Raising a lower bound a few Pauli strings at a time: 4 electrons in 3 orbitals of fulminic acid

Fulminic acid (CHNO, SMILES C#[N+][O-]). Bond lengths in Å: C–N 1.15; N–O 1.18. We keep 4 electrons in 3 localized RHF/cc-pVDZ orbitals, and freeze the other 18. Filled in the mean field: 1 = π(C–N), 2 = p(O). Empty: 3 = π*(C–N–O).

Let a_p and b_p remove an up and a down electron from orbital p, and E_pq = a_p†a_q + b_p†b_q. Then H = Σ h_pq E_pq + ½ Σ (pq|rs) (E_pq E_rs − δ_qr E_ps) is defined by these rounded integrals, with h_pq = h_qp and (pq|rs) = (qp|rs) = (rs|pq). Any others are set to zero. That can drop small repulsion integrals, apart from their mean field, which we add to h. With that and the rounding, this H is only a model of the active space. Energies are in millihartree.
h11 = −1753, h22 = −1831, h33 = −1322, h12 = −186, h13 = 208, h23 = −46
(11|11) = 545, (11|22) = 326, (11|33) = 515, (22|22) = 686, (22|33) = 388, (33|33) = 523
(12|12) = 20, (13|13) = 142, (23|23) = 80
(11|12) = 8, (11|13) = −49, (11|23) = −69, (22|12) = 39, (22|13) = −75, (22|23) = 136, (33|12) = 10, (33|13) = −42, (33|23) = −43
(12|13) = −49, (12|23) = 9, (13|23) = −13

Number the spin orbitals so that c_p = a_p and c_(p+3) = b_p. The Jordan–Wigner transformation gives each a qubit, with c_j = Z_1⋯Z_(j−1)(X_j + iY_j)/2, so that its occupation is (1 − Z_j)/2. Then H is the average of this sum and its image under the exchange of up and down, j ↔ j + 3:
−3359.5 + 720.5 Z1 + 824 Z2 + 268.5 Z3 − 146 Y1Y2 − 146 X1X2 − 44 Y2Y3 − 44 X2X3 + 153 Z1Z2 + 186.5 Z1Z3 + 136.25 Z1Z4 + 163 Z1Z5 + 257.5 Z1Z6 + 42 Y1Y3 + 42 X1X3 + 154 Z2Z3 + 171.5 Z2Z5 + 194 Z2Z6 + 130.75 Z3Z6 + 83 Y1Z2Y3 + 83 X1Z2X3 + 10 Z1Y2Y3 + 10 Z1X2X3 − 4 Y1Y2Z4 − 4 X1X2Z4 + 34.5 Z1Y5Y6 + 34.5 Z1X5X6 − 11.5 Y1Y2Z3 − 19.5 Y1Y2Z5 − 5 Y1Y2Z6 − 11.5 X1X2Z3 − 19.5 X1X2Z5 − 5 X1X2Z6 − 68 Y2Y3Z5 − 68 X2X3Z5 + 21.5 Y2Y3Z6 + 21.5 X2X3Z6 + 24.5 Y1Z2Y3Z4 + 24.5 X1Z2X3Z4 + 5 Y1Y2Y4Y5 + 10 Y1Y2X4X5 + 4.5 Y1Y2Y5Y6 + 4.5 Y1Y2X5X6 + 37.5 Y1Z2Y3Z5 + 21 Y1Z2Y3Z6 + 5 X1X2X4X5 + 4.5 X1X2Y5Y6 + 4.5 X1X2X5X6 + 37.5 X1Z2X3Z5 + 21 X1Z2X3Z6 + 20 Y2Y3Y5Y6 + 40 Y2Y3X5X6 + 20 X2X3X5X6 − 24.5 Y1Z2Y3Y4Y5 − 24.5 X1Z2X3Y4Y5 − 24.5 Y1Z2Y3X4X5 − 6.5 Y1Z2Y3Y5Y6 − 6.5 Y1Z2Y3X5X6 − 24.5 X1Z2X3X4X5 − 6.5 X1Z2X3Y5Y6 − 6.5 X1Z2X3X5X6 + 35.5 Y1Z2Y3Y4Z5Y6 + 71 Y1Z2Y3X4Z5X6 + 35.5 X1Z2X3X4Z5X6

E₀ is the lowest energy of this finite-basis H for N↑ = 2 up and N↓ = 2 down electrons. ⟨H⟩ is linear in the moments, the expectation values of Pauli strings. As H is real, we can take the state to be real. Then strings with an odd number of Y's have moment zero, and so do those that change N↑ by an odd number. We also average the state over the exchange, so that images have the same moment. Minimizing ⟨H⟩ over all values of the moments that meet a chosen set of necessary conditions is a semidefinite program, and gives a lower bound (the moment or sum-of-squares hierarchy, or bootstrap).

The conditions that we impose are:
- Box bounds: every moment is within ±1.
- The square O†O has ⟨O†O⟩ ≥ 0 for every real combination O of the operators in a chosen basis, so that their moment matrix ⟨A†B⟩ is positive semidefinite. The basis can hold 1 and any string that is quadratic in the fermions: a single Z, or X or Y on each of two qubits with Z's between them, times i if it has one Y. The matrix has two blocks: mixed, for those that change N↑ by one, and same-spin, for the others. A moment enters the program when it first appears in H or in a condition, so a larger basis can bring new unknowns. So we test a candidate on the known part of its matrix, leaving out the operators whose products with it are new moments.
- Sum rules: ⟨(2N↑ − 4)P⟩ = ⟨(2N↓ − 4)P⟩ = 0 for every operator P that the basis can hold, where 2N↑ = 3 − Z1 − Z2 − Z3 and 2N↓ = 3 − Z4 − Z5 − Z6.

This H is small enough to diagonalize, so we do that first. To make a trial state, we take the main kets of the exact lowest state, and optimize and round their amplitudes. This trial state, which we don't normalize, gives an upper bound. Its kets give the qubits in order, with Z = 1 on 0 and Z = −1 on 1.
ψ = 500|110110⟩ − 75|011011⟩ − 34|101101⟩ − 22|011101⟩ − 22|101011⟩ − 6|101110⟩ − 6|110101⟩
Its energy is U ≈ −4700.826, and its correlation energy, counted from its first ket, is 28. By the gap we mean U minus the lower bound, and by a gain or loss a rise or fall of the lower bound. We also use E₀ to judge our progress and decide when to stop.

We start with these operators in the basis:
Block same-spin: 1
The bound is then −5986.

At each step we look for single operators or small groups that would rule out the current minimizer, and shortlist them, mainly by cheap estimates that use ψ. We try each candidate by solving again, and keep the one that raises the bound most per operator. Those that we show or work through are picked afterwards: the winner, and a sample that favours large gains and violations. Choices are made before rounding, and ties or very near ties are broken arbitrarily. Gains, losses and computed bounds follow from the rounded gaps, so a very small gain or loss shows as zero. Moments, matrix entries, weights and other diagnostics are each rounded from unrounded values, so they can disagree in the last digits, or show as zero when small. Numbers are computed in floating point unless they are called proved. Proved bounds are rounded outwards, and the windows between them come from the printed numbers, as do percentages. By the minimizer we mean the optimal moments, taken near their analytic centre if they aren't unique.

The dual solution is a certificate: it writes ⟨H⟩ as the bound plus nonnegative terms, such as weighted squares. A term's slack is its value in ψ, so the slacks add up to the gap and show where the bound, or ψ, falls short. In a tight certificate, an operator's square can therefore have a large weight only if the operator nearly annihilates ψ. A certificate's split into squares isn't unique, so squares that we quote in different places can come from different splits. In tables, O combines the new operators, and perhaps some already in the basis, so that its square has a negative average at the minimizer.

Step 1. The gap is 1285. We try 23 candidates, and show 7.
Terms with most slack, taking at most one from each block: 60(1 + ⟨Z3Z6⟩) has 120; 61(1 − ⟨Y2Y3Z5⟩) has 59.
The off-diagonal moments that lower the minimizer's energy most, relative to ψ, are ⟨Y1Y2⟩ = 1 (0.02 in ψ; coefficient −146 in ⟨H⟩, counting every term with this moment), ⟨X1X2⟩ = 1 (0.02 in ψ; coefficient −146 in ⟨H⟩), ⟨Y1Z2Y3⟩ = −1 (0.00 in ψ; coefficient 83 in ⟨H⟩) and ⟨X1Z2X3⟩ = −1 (0.00 in ψ; coefficient 83 in ⟨H⟩).
add | O | ⟨O†O⟩ | in ψ | gain
Y1Y2, Z3, Y5Y6 | Y1Y2 + Z3 + Y5Y6 − 1 | −8.0 | 2.0 | 371
Y1Y2, X4X5, Z6 | Y1Y2 + X4X5 + Z6 − 1 | −8.0 | 2.0 | 248
Y2Y3, Y4Y5, Z6 | Y2Y3 + Y4Y5 + Z6 − 1 | −8.0 | 2.0 | 371
Y2Y3, X4X5, Z6 | Y2Y3 + X4X5 + Z6 − 1 | −8.0 | 2.0 | 371
X2X3, X4X5, Z6 | X2X3 + X4X5 + Z6 − 1 | −8.0 | 2.0 | 371
Y4Y5, Z6 | Y4Y5 + Z6 − 1 | −3.0 | 1.0 | 240
Y3Z4Z5Y6, X3Z4Z5X6, iX3Z4Z5Y6 | Y3Z4Z5Y6 − X3Z4Z5X6 − iX3Z4Z5Y6 | −3.0 | 1.2 | 207
We keep Y1Y2, Z3 and Y5Y6.

Step 2. The gap is 914. We try 32 candidates, and show 9.
(a) The minimizer has ⟨Z2Z5⟩ = −1 (0.99 in ψ) and ⟨Z2⟩ = −1. For O = Y2Z3Z4Y5 − X2Z3Z4X5 + iX2Z3Z4Y5,
⟨O†O⟩ = 3 + 2⟨Z2Z5⟩ + 4⟨Z2⟩ = 3.00 − 2.00 − 4.00 = −3.00, against 1.0 in ψ.
Adding Y2Z3Z4Y5, X2Z3Z4X5 and iX2Z3Z4Y5 would constrain ⟨Z2Z5⟩ and ⟨Z2⟩, whose box-bound terms have slack 104 + 1 = 105. They gain 173.
(b) The minimizer has ⟨Z2Z6⟩ = 1 (−0.95 in ψ) and ⟨Z3⟩ = 0.89. For O = Z3 − Z5 − 1,
⟨O†O⟩ = 3 − 2⟨Z2Z6⟩ − 2⟨Z3⟩ + 2⟨Z2⟩ = 3.00 − 2.00 − 1.78 − 2.00 = −2.78, against 1.1 in ψ.
Adding Z5 would constrain ⟨Z2Z6⟩, ⟨Y1Y2Z5⟩ and ⟨Z2⟩, whose box-bound terms have slack 91 + 15 + 1 = 107. It gains 206.
Gains from other candidates: iY1X2 → 36; Y1Z2Y3 → 39; X1X2 → 40; X1X2, X4Z5X6 and Z5 → 346; Y2Y3 → 33; Y2Y3 and Y4Y5 → 39; X4Z5X6 → 54.
We keep Z5.

Step 3. The gap is 708. We try 31 candidates, and show 7.
Terms with most slack: 89(1 − ⟨X2X3Z5⟩) has 87; 74(1 + ⟨Z1Y5Y6⟩) has 75.
Off the diagonal, the energy is lowered most by ⟨Y1Z2Y3⟩ = −1 (0.00 in ψ; coefficient 83 in ⟨H⟩), ⟨X1Z2X3⟩ = −1 (0.00 in ψ; coefficient 83 in ⟨H⟩), ⟨Y2Y3Z5⟩ = 1 (0.02 in ψ; coefficient −68 in ⟨H⟩) and ⟨X2X3Z5⟩ = 1 (0.02 in ψ; coefficient −68 in ⟨H⟩).
The minimizer has ⟨Z1Y5Y6⟩ = −1 (0.02 in ψ; coefficient 34.5 in ⟨H⟩), ⟨X2X3Z5⟩ = 1 (0.02 in ψ; coefficient −68 in ⟨H⟩), ⟨Y2Y3X5X6⟩ = −1 (−0.13 in ψ; coefficient 40 in ⟨H⟩), ⟨Z1Z5⟩ = 1 and ⟨Z1X2X3⟩ = −0.22. For O = Z1 + X2X3 − 0.9 Z5 + 0.9 Y5Y6,
⟨O†O⟩ = 3.62 + 2⟨Z1X2X3⟩ − 1.8⟨Z1Z5⟩ + 1.8⟨Z1Y5Y6⟩ − 1.8⟨X2X3Z5⟩ + 1.8⟨Y2Y3X5X6⟩ = 3.62 − 0.44 − 1.80 − 1.80 − 1.80 − 1.80 = −4.02, against 1.7 in ψ.
Adding Z1 and X2X3 would constrain ⟨X2X3Z5⟩, ⟨Z1Y5Y6⟩, ⟨Y2Y3X5X6⟩, ⟨Z1Z5⟩ and ⟨Z1⟩, whose box-bound terms have slack 87 + 75 + 35 + 8 + 1 = 206. They gain 187, and separately they gain 101 and 90.
Other candidates:
add | O | ⟨O†O⟩ | in ψ | gain
Z1 | Z1 − 0.7 Z5 + 0.7 Y5Y6 | −0.82 | 0.68 | 101
Z1, Z2 | Y5Y6 + 0.9 Z1 − 0.9 Z2 | −2.3 | 1.1 | 101
Z2 | Z2 − 0.8 Y5Y6 + 0.7 | −0.86 | 0.73 | 101
X2X3 | X2X3 − 0.9 Z5 + 0.7 Y5Y6 − 0.6 | −1.9 | 1.4 | 90
Y4Z5Y6 | Y4Z5Y6 − 0.9 Z3 + 0.9 | −2.3 | 1.1 | 53
iY1Z2Z3X4, X1Z2Z3X4, iX1Z2Z3Y4 | X1Z2Z3X4 − 0.9 iY1Z2Z3X4 − 0.9 iX1Z2Z3Y4 | −2.1 | 0.80 | 16
We keep Z1. To see why Z1 and Z5 go together, note that Z1|110110⟩ = Z5|110110⟩. So this ket of ψ is annihilated by Z1 − Z5. Its square averages to 0.11 in ψ, against 1.0 for Z1 alone. The new certificate has Z1 in the square of Z1 − 0.44 Z5 + 0.33 Y5Y6 + 0.29 + …, with weight 156.

Step 4. The gap is 607. We try 29 candidates, and show 7.
The minimizer has ⟨Z1X5X6⟩ = −1 (0.02 in ψ; coefficient 34.5 in ⟨H⟩), ⟨X1Z2X3Z4⟩ = 1 (0.00 in ψ; coefficient 24.5 in ⟨H⟩), ⟨X1Z2X3Z5⟩ = −1 (0.00 in ψ; coefficient 37.5 in ⟨H⟩), ⟨Z1Z2⟩ = 0.90 and ⟨X2X3Z5⟩ = 1. For O = Z4 − Z5 − 0.8 X1Z2X3 + 0.8 X2X3,
⟨O†O⟩ = 3.28 − 2⟨Z1Z2⟩ − 1.6⟨X1Z2X3Z4⟩ + 1.6⟨Z1X5X6⟩ + 1.6⟨X1Z2X3Z5⟩ − 1.6⟨X2X3Z5⟩ = 3.28 − 1.80 − 1.60 − 1.60 − 1.60 − 1.60 = −4.92, against 1.4 in ψ.
Adding X1Z2X3, X2X3 and Z4 would constrain ⟨X2X3Z5⟩, ⟨Y2Y3X5X6⟩, ⟨Z1Z4⟩, ⟨Z1X5X6⟩ and 6 more, whose box-bound terms have slack 87 + 35 + 14 + 13 + 30 = 179. They gain 176, and separately they gain 49, 86 and 20.
Other candidates:
add | O | ⟨O†O⟩ | in ψ | gain
iX1Z2Y3 | Z3 + 0.7 iX1Z2Y3 + 0.7 Z5 | −0.81 | 0.65 | 32
X2X3 | Z5 − 0.8 Z1 − 0.8 X2X3 | −1.3 | 0.75 | 86
Z4 | Z1 + Z4 + 1 | −2.9 | 1.2 | 20
X4Z5X6 | Z3 − X4Z5X6 + Z5 | −3.0 | 1.1 | 52
X5X6 | X5X6 + 0.9 Y1Y2 − 0.9 Y5Y6 | −2.1 | 0.91 | 82
iY1Z2Z3X4, Y1Z2Z3Y4, X1Z2Z3X4 | iY1Z2Z3X4 + Y1Z2Z3Y4 − X1Z2Z3X4 | −2.9 | 1.2 | 17
We keep X2X3.

Step 5. The gap is 521. We try 28 candidates, and show 11.
Terms with most slack: the square of Z1 − 0.64 Z5 + 0.55 X2X3 + 0.68 + … with weight 106 has 68; 71(1 + ⟨Y1Z2Y3X4Z5X6⟩) has 50; 36(1 + ⟨Y1Z2Y3Y4Z5Y6⟩) has 25.
Off the diagonal, the energy is lowered most by ⟨Y1Z2Y3⟩ = −1 (0.00 in ψ; coefficient 83 in ⟨H⟩), ⟨X1Z2X3⟩ = −1 (0.00 in ψ; coefficient 83 in ⟨H⟩), ⟨Y1Z2Y3X4Z5X6⟩ = −1 (−0.29 in ψ; coefficient 71 in ⟨H⟩) and ⟨Y2Y3Z5⟩ = 0.60 (0.02 in ψ; coefficient −68 in ⟨H⟩).
The minimizer has ⟨X1Z2X3Z4⟩ = 1 (0.00 in ψ; coefficient 24.5 in ⟨H⟩), ⟨X1Z2X3Z6⟩ = 1 (0.00 in ψ; coefficient 21 in ⟨H⟩) and ⟨Z1Z3⟩ = −0.93. For O = Z1 + Z3 − X4Z5X6,
⟨O†O⟩ = 3 + 2⟨Z1Z3⟩ − 2⟨X1Z2X3Z4⟩ − 2⟨X1Z2X3Z6⟩ = 3.00 − 1.86 − 2.00 − 2.00 = −2.86, against 1.0 in ψ.
Adding X4Z5X6 would constrain ⟨X1Z2X3Y4Y5⟩, ⟨X1Z2X3Z6⟩, ⟨X1Z2X3X5X6⟩, ⟨X1Z2X3⟩ and 2 more, whose box-bound terms have slack 25 + 9 + 6 + 6 + 11 = 57. It gains 55.
Other candidates:
add | O | ⟨O†O⟩ | in ψ | gain
Y1Z2Y3 | Y1Z2Y3 + Z5 + 1 | −2.9 | 1.0 | 51
Y1Z2Y3, X1X2, Y4Z5Y6 | Y4Z5Y6 + 0.9 Y1Z2Y3 − 0.6 X1X2 + 0.9 | −3.9 | 2.4 | 160
iX1Y2 | iX1Y2 + 0.7 Y1Y2 − 0.7 X2X3 | −0.78 | 0.64 | 55
X1Z2X3 | X1Z2X3 + Z5 + 1 | −2.9 | 1.0 | 54
iX2Y3 | iX2Y3 + 0.7 Y1Y2 + 0.7 X2X3 | −0.68 | 0.66 | 74
Z4 | Z1 + Z4 + 1 | −2.6 | 1.2 | 35
X4X5 | X4X5 + 0.9 Z1 + 0.7 Y1Y2 + 0.7 Z3 | −2.0 | 1.5 | 29
iX5Y6 | Y5Y6 + 0.7 iX5Y6 + 0.5 X2X3 + 0.5 Z3 | −0.62 | 0.45 | 46
Z6 | Z3 + Z6 − 1 | −2.6 | 1.2 | 35
iY1Z2Z3X4, X1Z2Z3X4, iX1Z2Z3Y4 | iY1Z2Z3X4 − X1Z2Z3X4 + iX1Z2Z3Y4 | −2.6 | 1.2 | 17
We keep iX2Y3. Note that iX2Y3|110110⟩ = −X2X3|110110⟩. So this ket of ψ is annihilated by iX2Y3 + X2X3. Its square averages to 0.12 in ψ, against 1.0 for iX2Y3 alone. The new certificate has iX2Y3 in the square of Z3 + 0.85 Z1 − 0.6 Z5 + 0.58 iX2Y3 + 0.57 X2X3 + 0.23 Y1Y2 + …, with weight 123, and its cross terms with iX2Y3 supply 33 of the coefficient 83 of ⟨Y1Z2Y3⟩ in ⟨H⟩.

Step 6. The gap is 447. We try 27 candidates, and show 6.
The minimizer has ⟨Z1Z4⟩ = −0.99 (0.99 in ψ) and ⟨Z1⟩ = −0.95. For O = Z1 + Z4 + 1,
⟨O†O⟩ = 3 + 2⟨Z1Z4⟩ + 4⟨Z1⟩ = 3.00 − 1.98 − 3.80 = −2.78, against 1.2 in ψ.
Adding Z4 would constrain ⟨Z1X5X6⟩, ⟨Z1Z6⟩ and ⟨Y1Y2Z4⟩, whose box-bound terms have slack 13 + 8 + 1 = 22. It gains 33.
Other candidates:
add | O | ⟨O†O⟩ | in ψ | gain
X1X2 | Z5 − 0.8 X1X2 + 0.7 | −1.0 | 0.74 | 49
X1X2, Y4Z5Y6 | Y1Y2 + X1X2 − Y4Z5Y6 | −2.7 | 1.1 | 121
X1X2, X4Z5X6 | Y1Y2 + X1X2 − X4Z5X6 | −2.7 | 1.1 | 121
Z6 | Z1 − Z5 − Z6 | −2.8 | 1.2 | 33
iY1Z2Z3X4, Y1Z2Z3Y4, X1Z2Z3X4 | iY1Z2Z3X4 + Y1Z2Z3Y4 − X1Z2Z3X4 | −2.8 | 1.2 | 17
We keep X1X2 and Y4Z5Y6. Note that X1X2|110110⟩ = −Y1Y2|110110⟩. So this ket of ψ is annihilated by X1X2 + Y1Y2. Its square averages to 0.12 in ψ, against 1.0 for X1X2 alone. The new certificate has X1X2 in the square of X1X2 + Y1Y2 + 0.44 Z3 − 1 + …, with weight 45, and its cross terms with X1X2 supply −90 of the coefficient −146 of ⟨X1X2⟩ in ⟨H⟩.

Step 7. The gap is 326. We try 26 candidates, and show 10.
Terms with most slack: 71(1 + ⟨Y1Z2Y3X4Z5X6⟩) has 50; 36(1 + ⟨Y1Z2Y3Y4Z5Y6⟩) has 25.
Off the diagonal, the energy is lowered most by ⟨Y1Z2Y3X4Z5X6⟩ = −1 (−0.29 in ψ; coefficient 71 in ⟨H⟩), ⟨X1Z2X3Z5⟩ = −1 (0.00 in ψ; coefficient 37.5 in ⟨H⟩) and ⟨Z1X5X6⟩ = −1 (0.02 in ψ; coefficient 34.5 in ⟨H⟩).
add | O | ⟨O†O⟩ | in ψ | gain
iY1X2 | iY1X2 − X1X2 + 0.7 Z5 + 0.6 | −0.12 | 0.10 | 1
iX1Y2 | Y1Y2 + iX1Y2 + 0.7 Z5 − 0.2 X2X3 + 0.6 | −0.16 | 0.17 | 1
X1Z2X3, Y4Y5, X4X5 | Y4Y5 + X4X5 + 0.9 Y1Y2 + 0.9 X1X2 − 0.6 X1Z2X3 | −9.0 | 0.73 | 108
Z4 | Z1 + Z4 + 1 | −2.7 | 1.2 | 33
X4X5, X4Z5X6, X5X6 | Y1Y2 + X1X2 + 0.7 X4X5 − 0.7 X4Z5X6 + 0.7 X5X6 | −6.6 | 1.7 | 124
X4Z5X6 | Y1Y2 + X1X2 − X4Z5X6 | −2.9 | 1.1 | 64
iX4Z5Y6 | Y4Z5Y6 + 0.9 iX4Z5Y6 − 0.8 Y1Y2 − 0.8 X1X2 | −0.40 | 0.18 | 7
iY5X6 | Z3 + Y5Y6 + 0.8 Z1 − 0.8 iY5X6 | −0.43 | 0.18 | 13
Z6 | Z3 + Z5 + Z6 | −2.7 | 1.2 | 33
iY1Z2Z3X4, Y1Z2Z3Y4, X1Z2Z3X4 | iY1Z2Z3X4 + Y1Z2Z3Y4 − X1Z2Z3X4 | −2.7 | 1.2 | 17
We keep X4Z5X6.

Step 8. The gap is 262.0. We try 25 candidates, and show 9.
(a) The minimizer has ⟨Y2Y3Z6⟩ = −0.47 (−0.02 in ψ; coefficient 21.5 in ⟨H⟩), ⟨Z2⟩ = −0.91, ⟨Z3⟩ = 0.91 and ⟨Y2Y3⟩ = −0.07. For O = Z3 + Y5Y6 + 0.8 iX5Y6 − 0.7,
⟨O†O⟩ = 3.13 + 2⟨Y2Y3Z6⟩ − 1.4⟨Z3⟩ + 1.6⟨Z2⟩ − 1.4⟨Y2Y3⟩ = 3.13 − 0.94 − 1.27 − 1.46 + 0.10 = −0.44, against 0.22 in ψ.
Adding iX5Y6 would bring in the new moment ⟨X2Y3X5Y6⟩. It gains 14.1.
(b) The minimizer has ⟨Y1Y2X5X6⟩ = −1 (0.00 in ψ; coefficient 4.5 in ⟨H⟩), ⟨X1X2X5X6⟩ = −1 (0.00 in ψ; coefficient 4.5 in ⟨H⟩) and ⟨Z1Z2⟩ = 0.91. For O = Y1Y2 + X1X2 + X5X6,
⟨O†O⟩ = 3 − 2⟨Z1Z2⟩ + 2⟨Y1Y2X5X6⟩ + 2⟨X1X2X5X6⟩ = 3.00 − 1.82 − 2.00 − 2.00 = −2.82, against 1.1 in ψ.
Adding X5X6 would constrain ⟨X2X3X5X6⟩, ⟨Z1X5X6⟩, ⟨Y1Y2X5X6⟩ and ⟨X1X2X5X6⟩, whose box-bound terms have slack 17 + 13 + 5 + 5 = 40. It gains 48.7.
Gains from other candidates: Y2Y3 → 41.7; Z4 → 32.8; Z4, X5X6 and Z6 → 67.5; Y4Y5 → 15.5; Y4Y5 and X4X5 → 31.2; iY5X6 → 13.9; Y1Z2Z3Y4, X1Z2Z3X4 and iX1Z2Z3Y4 → 17.0.
We keep X5X6. Note that X5X6|110110⟩ = Y5Y6|110110⟩. So this ket of ψ is annihilated by X5X6 − Y5Y6. Its square averages to 0.095 in ψ, against 1.0 for X5X6 alone. The new certificate has X5X6 in the square of Y5Y6 − 0.99 X5X6 + 0.43 Z3 − 0.21 X2X3 + …, with weight 49, and its cross terms with X5X6 supply all of the coefficient 20 of ⟨X2X3X5X6⟩ in ⟨H⟩.

Step 9. The gap is 213.3. We try 24 candidates, and show 9.
Terms with most slack: 71(1 + ⟨Y1Z2Y3X4Z5X6⟩) has 50; 36(1 + ⟨Y1Z2Y3Y4Z5Y6⟩) has 25; 36(1 + ⟨X1Z2X3X4Z5X6⟩) has 25.
Off the diagonal, the energy is lowered most by ⟨Y1Z2Y3X4Z5X6⟩ = −1 (−0.29 in ψ; coefficient 71 in ⟨H⟩), ⟨Y1Z2Y3Y4Z5Y6⟩ = −1 (−0.29 in ψ; coefficient 35.5 in ⟨H⟩), ⟨X1Z2X3X4Z5X6⟩ = −1 (−0.29 in ψ; coefficient 35.5 in ⟨H⟩) and ⟨Y2Y3Y5Y6⟩ = −1 (−0.13 in ψ; coefficient 20 in ⟨H⟩).
add | O | ⟨O†O⟩ | in ψ | gain
X1Z2X3, Y2Y3 | X1Z2X3 − Y2Y3 + Y4Z5Y6 − Y5Y6 | −3.9 | 2.9 | 46.1
Y2Y3 | Y2Y3 − 0.6 Y4Z5Y6 + 0.6 Y5Y6 + 0.5 iX2Y3 | −1.3 | 0.72 | 29.0
Z4 | Y1Y2 + X1X2 + Z4 | −2.8 | 1.1 | 18.8
Y4Y5 | Y1Y2 + X1X2 + Y4Y5 | −2.8 | 1.2 | 11.0
iY4Z5X6 | X4Z5X6 − 0.9 iY4Z5X6 − 0.8 Y1Y2 − 0.8 X1X2 | −0.40 | 0.18 | 10.4
X4X5 | Y1Y2 + X1X2 + X4X5 | −2.8 | 1.2 | 11.0
iX4Z5Y6 | Y4Z5Y6 − 0.8 Y1Y2 − 0.8 X1X2 + 0.8 iX4Z5Y6 | −0.48 | 0.20 | 11.4
Z6 | Y1Y2 + X1X2 − Z6 | −2.8 | 1.2 | 18.8
iY3Z4Z5X6, Y3Z4Z5Y6, iX3Z4Z5Y6 | iY3Z4Z5X6 − Y3Z4Z5Y6 + iX3Z4Z5Y6 | −2.6 | 1.2 | 14.9
We keep Y2Y3. Note that Y2Y3|110110⟩ = −iX2Y3|110110⟩. So this ket of ψ is annihilated by Y2Y3 + iX2Y3. Its square averages to 0.026 in ψ, against 1.0 for Y2Y3 alone. The new certificate has Y2Y3 in the square of iX2Y3 + 0.9 Z1 + 0.79 Y2Y3 + 0.14 Y5Y6 + …, with weight 93, and its cross terms with Y2Y3 supply all of the coefficient 20 of ⟨Y2Y3Y5Y6⟩ in ⟨H⟩.

Step 10. The gap is 184.3. We try 24 candidates, and show 8.
(a) The minimizer has ⟨Y1Z2Y3X4Z5X6⟩ = −1 (−0.29 in ψ; coefficient 71 in ⟨H⟩) and ⟨Z1⟩ = −1.00. For O = X1Z2X3 − 0.7 iY1Z2X3 + 0.7 Y4Z5Y6,
⟨O†O⟩ = 1.98 + 1.4⟨Z1⟩ + 1.4⟨Y1Z2Y3X4Z5X6⟩ = 1.98 − 1.40 − 1.40 = −0.82, against 0.24 in ψ.
Adding iY1Z2X3 and X1Z2X3 would constrain ⟨Y1Z2Y3X4Z5X6⟩ and ⟨X1Z2X3X4Z5X6⟩, whose box-bound terms have slack 50 + 25 = 75. They gain 100.7, and separately they gain 0.2 and 17.1.
(b) The minimizer has ⟨Z3Z6⟩ = −1 (1.00 in ψ) and ⟨Z3⟩ = 0.92. For O = iY3Z4Z5X6 + X3Z4Z5X6 + iX3Z4Z5Y6,
⟨O†O⟩ = 3 − 4⟨Z3⟩ + 2⟨Z3Z6⟩ = 3.00 − 3.68 − 2.00 = −2.68, against 1.2 in ψ.
Adding iY3Z4Z5X6, X3Z4Z5X6 and iX3Z4Z5Y6 would constrain ⟨Z3Z6⟩, whose box-bound term has slack 19. They gain 15.7.
Gains from other candidates: iY1Z2X3 and Y1Z2Y3 → 77.2; Y1Z2Y3 → 17.0; Z4 → 17.8; iY4Z5X6 → 13.0; iX4Z5Y6 → 12.7; Z6 → 17.8.
We keep iY1Z2X3 and X1Z2X3. The new certificate has iY1Z2X3 in the square of X1Z2X3 − 0.94 iY1Z2X3 − 0.42 Y1Y2 − 0.42 X1X2 + …, with weight 175.

Step 11. The gap is 83.6. We try 22 candidates, and show 7.
Terms with most slack: 36(1 + ⟨Y1Z2Y3Y4Z5Y6⟩) has 25; 9.5(1 + ⟨Z3Z6⟩) has 19.
Off the diagonal, the energy is lowered most by ⟨Y1Z2Y3Y4Z5Y6⟩ = −1 (−0.29 in ψ; coefficient 35.5 in ⟨H⟩), ⟨Y1Y2X4X5⟩ = −1 (0.02 in ψ; coefficient 10 in ⟨H⟩) and ⟨Y2Y3X5X6⟩ = −0.33 (−0.13 in ψ; coefficient 40 in ⟨H⟩).
add | O | ⟨O†O⟩ | in ψ | gain
Y1Z2Y3 | Y1Z2Y3 − 0.7 iY1Z2X3 + 0.7 Y4Z5Y6 | −0.68 | 0.26 | 23.8
Z4 | Y1Y2 + X1X2 + Z4 | −2.8 | 1.1 | 19.2
Z4, Y4Y5, X4X5 | Y1Y2 + X1X2 + 0.9 Y4Y5 + 0.9 X4X5 + 0.6 Z4 | −8.8 | 0.76 | 43.4
iX4Z5Y6 | Y1Y2 + X1X2 − X4Z5X6 − 0.9 iX4Z5Y6 | −0.19 | 0.25 | 3.4
Z6 | Y1Y2 + X1X2 − Z6 | −2.8 | 1.2 | 19.2
iY1Z2Z3X4, Y1Z2Z3Y4, X2Z3Z4X5 | Y1Z2Z3Y4 + 0.7 iY1Z2Z3X4 − 0.7 X2Z3Z4X5 | −0.77 | 0.68 | 7.1
Y3Z4Z5Y6, X3Z4Z5X6, iX3Z4Z5Y6 | Y3Z4Z5Y6 − X3Z4Z5X6 − iX3Z4Z5Y6 | −2.6 | 1.2 | 14.9
We keep Y1Z2Y3.

Step 12. The gap is 59.8. We try 22 candidates, and show 9.
(a) The minimizer has ⟨Z3Z6⟩ = −1 (1.00 in ψ) and ⟨Z3⟩ = 0.87. For O = iY3Z4Z5X6 − Y3Z4Z5Y6 + X3Z4Z5X6,
⟨O†O⟩ = 3 − 4⟨Z3⟩ + 2⟨Z3Z6⟩ = 3.00 − 3.48 − 2.00 = −2.48, against 1.2 in ψ.
Adding iY3Z4Z5X6, Y3Z4Z5Y6 and X3Z4Z5X6 would constrain ⟨Z3Z6⟩, whose box-bound term has slack 19. They gain 14.1.
(b) The minimizer has ⟨Y1Y2Z4⟩ = −1 (0.01 in ψ; coefficient −4 in ⟨H⟩), ⟨X1X2Z4⟩ = −1 (0.01 in ψ; coefficient −4 in ⟨H⟩) and ⟨Z1Z2⟩ = 0.87. For O = Y1Y2 + X1X2 + Z4,
⟨O†O⟩ = 3 − 2⟨Z1Z2⟩ + 2⟨Y1Y2Z4⟩ + 2⟨X1X2Z4⟩ = 3.00 − 1.74 − 2.00 − 2.00 = −2.74, against 1.1 in ψ.
Adding Z4 would constrain ⟨X1X2Z4⟩ and ⟨Y1Y2Z4⟩, whose box-bound terms have slack 1 + 1 = 2. It gains 19.0.
Gains from other candidates: Z4, Y4Y5 and X4X5 → 43.6; Y4Y5 → 12.7; Y4Y5, X4X5 and Z6 → 43.6; iY4Z5X6 → 4.0; Z6 → 19.0; iY3Z4Z5X6, Y3Z4Z5Y6 and iX3Z4Z5Y6 → 14.1; Y3Z4Z5Y6, X3Z4Z5X6 and iX3Z4Z5Y6 → 14.1.
We keep Z4.

Step 13. The gap is 40.8. We try 22 candidates, and show 8.
(a) The minimizer has ⟨Y1Y2Y4Y5⟩ = −1 (0.02 in ψ; coefficient 5 in ⟨H⟩), ⟨Y1Y2X4X5⟩ = −1 (0.02 in ψ; coefficient 10 in ⟨H⟩) and ⟨Z1Z2⟩ = 0.86. For O = Y1Y2 + X1X2 + Y4Y5,
⟨O†O⟩ = 3 − 2⟨Z1Z2⟩ + 2⟨Y1Y2Y4Y5⟩ + 2⟨Y1Y2X4X5⟩ = 3.00 − 1.72 − 2.00 − 2.00 = −2.72, against 1.2 in ψ.
Adding Y4Y5 would constrain ⟨Y1Y2X4X5⟩ and ⟨Y1Y2Y4Y5⟩, whose box-bound terms have slack 10.2 + 5.1 = 15.3. It gains 11.4.
(b) The minimizer has ⟨X1X2X4X5⟩ = −1 (0.02 in ψ; coefficient 5 in ⟨H⟩). For O = Y1Y2 + X1X2 + Y4Y5 + X4X5,
⟨O†O⟩ = 4 − 4⟨Z1Z2⟩ + 2⟨Y1Y2Y4Y5⟩ + 4⟨Y1Y2X4X5⟩ + 2⟨X1X2X4X5⟩ = 4.00 − 3.44 − 2.00 − 4.00 − 2.00 = −7.44, against 0.43 in ψ.
Adding Y4Y5 and X4X5 would constrain ⟨Y1Y2X4X5⟩, ⟨Y1Y2Y4Y5⟩ and ⟨X1X2X4X5⟩, whose box-bound terms have slack 10.2 + 5.1 + 5.1 = 20.4. They gain 24.6, and separately they gain 11.4 and 10.9.
Gains from other candidates: X4X5 → 10.9; iY1Z2Z3X4, Y1Z2Z3Y4 and X2Z3Z4X5 → 6.5; iY1Z2Z3Z4X5, X1Z2Z3Z4X5 and iX2Z3Y4 → 6.5; Y1Z2Z3Z4Y5, iX1Z2Z3Z4Y5 and iY2Z3X4 → 6.5; X1Z2Z3X4, iX1Z2Z3Y4 and Y2Z3Z4Y5 → 6.5; iX1Z2Z3Z4Y5, iY2Z3X4 and Y2Z3Y4 → 6.5.
We keep Y4Y5 and X4X5. The new certificate has Y4Y5 in the square of iY1Z2X3 − 0.74 X1Z2X3 − 0.39 Y4Z5Y6 + 0.16 Y4Y5 + …, with weight 105.

If a square averages to −v at the minimizer, forcing it up to zero should raise the bound by about kv²/2, where k is its stiffness. A new operator often gains more than that, since it allows other squares too. One extra solve gives the stiffness of every square: 1/k = gᵀ(∇²Φ)⁻¹g, where g is the gradient of that average with respect to the independent moments, and Φ = −μ Σ log det is the interior-point solver's barrier, summed over the blocks and scalar inequalities, at the central path's point with μ = gap/200. These estimates can be a poor guide, so we leave them out at steps where box bounds account for much of the gap, and out of a step's table, or its set of worked examples, if that has an estimate far above the gap.

Step 14. The gap is 16.21. We try 13 candidates, and show 6.
Terms with most slack: the square of iX2Y3 + 0.81 Z1 + 0.78 Y2Y3 + 0.72 Z3 + … with weight 99 has 11.7.
Off the diagonal, the energy is lowered most by ⟨Y2Y3X5X6⟩ = −0.32 (−0.13 in ψ; coefficient 40 in ⟨H⟩), ⟨X2X3X5X6⟩ = −0.42 (−0.13 in ψ; coefficient 20 in ⟨H⟩), ⟨Y1Z2Y3Y4Z5Y6⟩ = −0.42 (−0.29 in ψ; coefficient 35.5 in ⟨H⟩) and ⟨Y2Y3Y5Y6⟩ = −0.35 (−0.13 in ψ; coefficient 20 in ⟨H⟩).
add | lowest eigenvector of the enlarged matrix | eigenvalue −v | eigenvector's square in ψ | k | kv²/2 | gain
iX1Z2Y3 | 0.6 Y1Z2Y3 + 0.5 iX1Z2Y3 + 0.4 Y4Z5Y6 − 0.3 X2X3 + … | −0.060 | 0.027 | 780 | 1.4 | 2.88
iX4Y5 | 0.5 Z1 + 0.4 iX4Y5 − 0.4 Z5 + 0.3 Z4 + … | −0.018 | 0.029 | 130 | 0.02 | 0.08
iX4Z5Y6 | 0.6 Y4Z5Y6 + 0.5 iX4Z5Y6 + 0.4 Y1Z2Y3 − 0.2 X2X3 + … | −0.059 | 0.022 | 850 | 1.5 | 2.86
iY5X6 | 0.6 X5X6 − 0.5 iY5X6 + 0.4 X2X3 − 0.2 Y1Z2Y3 + … | −0.055 | 0.043 | 300 | 0.45 | 2.17
iY1Z2Z3X4, Y1Z2Z3Y4, iX3Z4Z5Y6 | 0.7 iY1Z2Z3X4 + 0.6 Y1Z2Z3Y4 + 0.3 iX3Z4Z5Y6 | −0.026 | 0.012 | 2800 | 0.95 | 0.53
Y1Z2Z3Z4Z5Y6, X3X4, iX3Y4 | 0.7 X3X4 − 0.6 iX3Y4 − 0.3 Y1Z2Z3Z4Z5Y6 | −0.026 | 0.012 | 2800 | 0.95 | 0.53
We keep iX1Z2Y3. The new certificate has iX1Z2Y3 in the square of iX1Z2Y3 + 0.99 Y1Z2Y3 + 0.49 iY1Z2X3 − 0.44 X1Z2X3 + …, with weight 161.

Steps 15 and 16, showing only what we keep:
step | gap | add | O | ⟨O†O⟩ | in ψ | gain
15 | 13.33 | iY2X3 | X2X3 − 0.9 iY2X3 + 0.4 X5X6 − 0.1 X4Z5X6 | −0.031 | 0.081 | 0.94
16 | 12.39 | iY1X2, iX1Y2, Z2 | Z1 − Z2 + 0.8 Z4 − 0.8 Z5 − 0.6 iY1X2 + 0.6 iX1Y2 | −0.10 | 0.30 | 1.56

Step 17. The gap is 10.83.
Off the diagonal, the energy is lowered most by ⟨Y2Y3X5X6⟩ = −0.30 (−0.13 in ψ; coefficient 40 in ⟨H⟩), ⟨Y2Y3Y5Y6⟩ = −0.30 (−0.13 in ψ; coefficient 20 in ⟨H⟩) and ⟨X2X3X5X6⟩ = −0.30 (−0.13 in ψ; coefficient 20 in ⟨H⟩).
We find no single operator or small group that rules out the minimizer.
A larger group can help where its members can't. So when progress is slow, we may also add many of a block's operators at once, and repeatedly drop those that the certificate needs least. Of the groups along the way that are small enough for one step (never over 14) and keep over 15% of the gain that the pruning starts with, we take the one that gains most per operator. Blocks that lack fewer than four operators are left out. A dash means that the operators added gain too little to be worth pruning, or that pruning left no such group.
block | missing operators | gain from all | group left by pruning | its gain | per operator
same-spin | 7 | 0.00 | – | – | –
mixed | 36 | 10.82 | iY2Z3Z4X5, Y2Z3Z4Y5, Y2Z3Z4Z5Y6, X2Z3Z4X5, iX2Z3Z4Z5Y6, iX3Z4Z5Y6 | 6.86 | 1.14
We keep iY2Z3Z4X5, Y2Z3Z4Y5, Y2Z3Z4Z5Y6, X2Z3Z4X5, iX2Z3Z4Z5Y6 and iX3Z4Z5Y6.

Steps 18 and 19, showing only what we keep:
step | gap | add | O | ⟨O†O⟩ | in ψ | gain
18 | 3.97 | Y2Z3Y4, X2Z3X4 | iY2Z3Z4X5 + 0.6 Y2Z3Z4Y5 − 0.4 X2Z3Z4X5 + 0.3 Y2Z3Y4 + 0.3 X2Z3X4 + 0.16 iX3Z4Z5Y6 | −0.0055 | 0.0031 | 1.07
19 | 2.900 | iY1Z2Z3X4, Y1Z2Z3Y4, X1Z2Z3X4 | iY1Z2Z3X4 + 0.5 Y1Z2Z3Y4 − 0.5 X1Z2Z3X4 + 0.3 iX3Z4Z5Y6 | −0.085 | 0.0065 | 1.962

At step 16 we also tried adding many operators at once and pruning them, but got no better small group. With 34 operators added, the bound is −4701.764 and the gap is 0.938. We stop here to keep the program small.

Gains from completing one block: same-spin → 0.255; mixed → 0.928.
Putting every allowed operator into the basis would leave a gap of 0.010.

To see which of the first 18 choices still matter, we take each out of the final basis in turn:
operators | gain when added | loss if removed now
Y1Y2, Z3, Y5Y6 | 371 | 9.82
Z5 | 206 | 4.10
Z1 | 101 | 0.000
X2X3 | 86 | 20.37
iX2Y3 | 74 | 2.68
X1X2, Y4Z5Y6 | 121 | 6.30
X4Z5X6 | 64 | 26.07
X5X6 | 48.7 | 17.54
Y2Y3 | 29.0 | 3.88
iY1Z2X3, X1Z2X3 | 100.7 | 26.42
Y1Z2Y3 | 23.8 | 0.206
Z4 | 19.0 | 4.65
Y4Y5, X4X5 | 24.6 | 11.15
iX1Z2Y3 | 2.88 | 0.136
iY2X3 | 0.94 | 3.60
iY1X2, iX1Y2, Z2 | 1.56 | 1.575
iY2Z3Z4X5, Y2Z3Z4Y5, Y2Z3Z4Z5Y6, X2Z3Z4X5, iX2Z3Z4Z5Y6, iX3Z4Z5Y6 | 6.86 | 9.89
Y2Z3Y4, X2Z3X4 | 1.07 | 1.610

The sum-of-squares certificate for the conditions that we chose, rounded to rational numbers and verified in exact arithmetic, proves E₀ ≥ −4701.765. These are some of its main squares:
weight | operator | slack
255 | iY2Z3Z4X5 + 0.52 Y2Z3Z4Y5 − 0.47 X2Z3Z4X5 + 0.2 iX2Z3Z4Z5Y6 + … | 0.34
157 | Y1Z2Y3 + 0.97 iX1Z2Y3 − 0.21 Z3 + 0.15 X4Z5X6 + … | 0.36
80 | iY1Z2Z3X4 + 0.51 Y1Z2Z3Y4 − 0.44 X1Z2Z3X4 + 0.3 iX3Z4Z5Y6 + … | 0.07
42 | Y2Y3 + 0.99 iX2Y3 − 0.62 iX1Y2 − 0.59 Z1 + … | 0.11
12 | Z5 + 0.67 Z3 + 0.56 Z4 + 1.19 + … | 0.05

With the trial state, we have proved −4701.765 ≤ E₀ ≤ −4700.825, a window of 0.940, or 3.4% of ψ's correlation energy. Our earlier diagonalization gave E₀ ≈ −4700.836, so the lower bound is off by 0.929 and the upper by 0.011.